A quantum Hall bilayer at total filling 2/3 of a Landau level that is 90% n = 1 and 10% n = 0, with softened Coulomb repulsion

Spin-polarized electrons, half in each of two infinite planes, are confined to a Landau level that is 90% n = 1 and 10% n = 0, at total filling ν = 2/3, with no tunnelling. Lengths are in magnetic lengths ℓ, and energies in e²/ℓ. The Coulomb law is softened over a length 2. The pair potential is v(r) = 1/√(r² + 4), with transform v̂(k) = 2π exp(−2k)/k. The level's form factor is F = 1 − (9/20)x, with x = k². Between the layers it is v_o = v(√(r² + d²)), for separations d = 0.2, 0.6 and 3. We bound ε, the least interaction energy per particle less the uniform mean field, in this projected model.

Bounds are rounded outwards: lower ones and their terms down, and upper ones (the trial states' energies) up. Gaps and percentages come from the printed numbers.

A particle has on average aₘ ≥ 0 partners of relative angular momentum m in its own layer, and bₘ ≥ 0 in the other. The guiding centres Rⱼ have three nonnegative structure factors s = ⟨|Σⱼσⱼ exp(ik·Rⱼ)|²⟩/N, averaged over angles. In s₊, σ = 1 and the mean density's peak is removed; in s₋, σ = ±1 by layer; and in sₓ, σ flips the layer. With [f] = ∫s f exp(−x/2) dx, x = k² and Laguerre's Lₘ(x),

aₘ = 2/3 − 2(−1)ᵐ + ([Lₘ]₊ + [Lₘ]₋)/2, bₘ = 2/3 + ([Lₘ]₊ − [Lₘ]₋)/2, [Lₘ]ₓ = (−1)ᵐ(2 − bₘ).

The last relation holds because swapping a pair's labels is, by the statistics, swapping its positions. Likewise aₘ = 0 for even m. With U_± = F²(v̂ ± v̂_o)/(8π), ε = ε₀ + ([U₊]₊ + [U₋]₋)/2, where ε₀ = −½∫(U₊ + U₋) exp(−x/2) dx = −0.17465, rounded down. Since s ≥ 0, any W ≤ U has [W] ≤ [U], and any Y ≥ 0 has [Y] ≥ 0. A certificate is a W whose moment the constraints bound from below. Interval arithmetic proves each inequality for all x > 0.

d = 0.2. No short certificate was found that gains much.

d = 0.6. No short certificate was found that gains much.

d = 3.
W₊ = 0.0002245L₀ + 0.0002415L₂ + 0.0001425L₃ + 0.000034L₄ + 0.000001L₅ − 0.0000135L₆ = 0.00063 − 0.0009705x + 0.0006805x²/2 − 0.0000185x³/6 − 0.0001635x⁴/24 + 0.00008x⁵/120 − 0.0000135x⁶/720 ≤ U₊
W₋ = 0.0002245L₀ + 0.0002405L₂ + 0.0001425L₃ + 0.000033L₄ − 0.000001L₅ − 0.0000145L₆ = 0.000625 − 0.0009485x + 0.0006385x²/2 + 0.0000255x³/6 − 0.0001895x⁴/24 + 0.000088x⁵/120 − 0.0000145x⁶/720 ≤ U₋

x | 0.5 | 1 | 1.4 | 2.3 | 4 | 6 | 8 | 8.5
U₊ | 0.06822 | 0.01229 | 0.00312 | 0.00001 | 0.00152 | 0.00224 | 0.00211 | 0.00203
W₊ | 0.00023 | −0.00001 | −0.00009 | 0.00001 | 0.00086 | 0.00187 | 0.00209 | 0.00202
U₋ | 0.03504 | 0.00818 | 0.00231 | 0.00001 | 0.00141 | 0.00216 | 0.00207 | 0.00199
W₋ | 0.00023 | −0.00001 | −0.00009 | 0.00001 | 0.00086 | 0.00187 | 0.00205 | 0.00196

So [W₊]₊ + [W₋]₋ = 0.00137 − 0.00126ν + 0.000001b₂ + 0.000285a₃ + 0.000001b₄ + 0.000002b₅ + 0.000001b₆, and ε ≥ −0.17465 + 0.00026 = −0.17439.

Upper bounds come from Hartree–Fock states. In a coherent one every electron is in the layers' even superposition, and in a staggered one each layer has its own shifted copy of the pattern.

State | d = 0.2 | d = 0.6 | d = 3
coherent uniform occupation | −0.1162 | −0.1149 | −0.0976
coherent stripes | −0.1648 (period 5.4) | −0.1631 (period 5.5) | −0.1393 (period 5.6)
coherent triangular Wigner crystal | −0.1689 (of holes) | −0.1672 (of holes) | −0.1426 (of holes)
coherent triangular crystal of 2-particle bubbles | −0.1679 (of holes) | −0.1662 (of holes) | −0.1420 (of holes)
coherent triangular crystal of 3-particle bubbles | −0.1633 (of holes) | −0.1618 (of holes) | −0.1391 (of holes)
staggered stripes | −0.1645 (period 10.7) | −0.1617 (period 9.5) | −0.1557 (period 5.6)
staggered triangular Wigner crystal | −0.1637 | −0.1637 | −0.1637
staggered square Wigner crystal | −0.1637 | −0.1637 | −0.1637
staggered square crystal of 2-particle bubbles | −0.1647 | −0.1644 | −0.1611

Optimized lower bounds follow, first from the pair constraints up to a given m, and last with one group of them left out.

Constraints | d = 0.2 | d = 0.6 | d = 3 | Time
s ≥ 0 alone | −0.1747 | −0.1747 | −0.1747 | –
m ≤ 1 | −0.1747 | −0.1747 | −0.1747 | 0.06 s
m ≤ 3 | −0.1747 | −0.1746 | −0.1745 | 0.1 s
m ≤ 5 | −0.1747 | −0.1746 | −0.1745 | 0.1 s
m ≤ 7 | −0.1746 | −0.1746 | −0.1744 | 0.2 s
m ≤ 11 | −0.1746 | −0.1746 | −0.1744 | 0.3 s
m ≤ 15 | −0.1746 | −0.1746 | −0.1744 | 0.4 s
m ≤ 19 | −0.1746 | −0.1746 | −0.1744 | 0.4 s
m ≤ 19 without the statistics' zeros | −0.1747 | −0.1746 | −0.1744 | –
m ≤ 18 without aₘ ≥ 0 | −0.1746 | −0.1746 | −0.1745 | –
m ≤ 19 without bₘ ≥ 0 | −0.1747 | −0.1746 | −0.1744 | –
m ≤ 19 without sₓ ≥ 0 | −0.1746 | −0.1746 | −0.1744 | –

With gaps relative to the best trial energy:
At d = 0.2, −0.1746 ≤ ε ≤ −0.1689 (3.4%).
At d = 0.6, −0.1746 ≤ ε ≤ −0.1672 (4.4%).
At d = 3, −0.17439 ≤ ε ≤ −0.1637 (6.5%).

The first amplitudes at the relaxations' optima are uncertified, and 0 means under 0.0005. They're left out for d = 0.2 and d = 0.6.

m | 0 | 1 | 2 | 3 | 4 | 5 | 6 | 7
pseudopotential Vₘ in a layer | 0.327 | 0.290 | 0.261 | 0.237 | 0.217 | 0.201 | 0.187 | 0.176
d = 3, Vₘ across | 0.228 | 0.212 | 0.198 | 0.186 | 0.176 | 0.167 | 0.159 | 0.152
d = 3, aₘ | 0 | 0.14 | 0 | 0 | 0 | 4.90 | 0 | 1.51
d = 3, bₘ | 0 | 2.00 | 0 | 1.54 | 0.32 | 0 | 0 | 0.56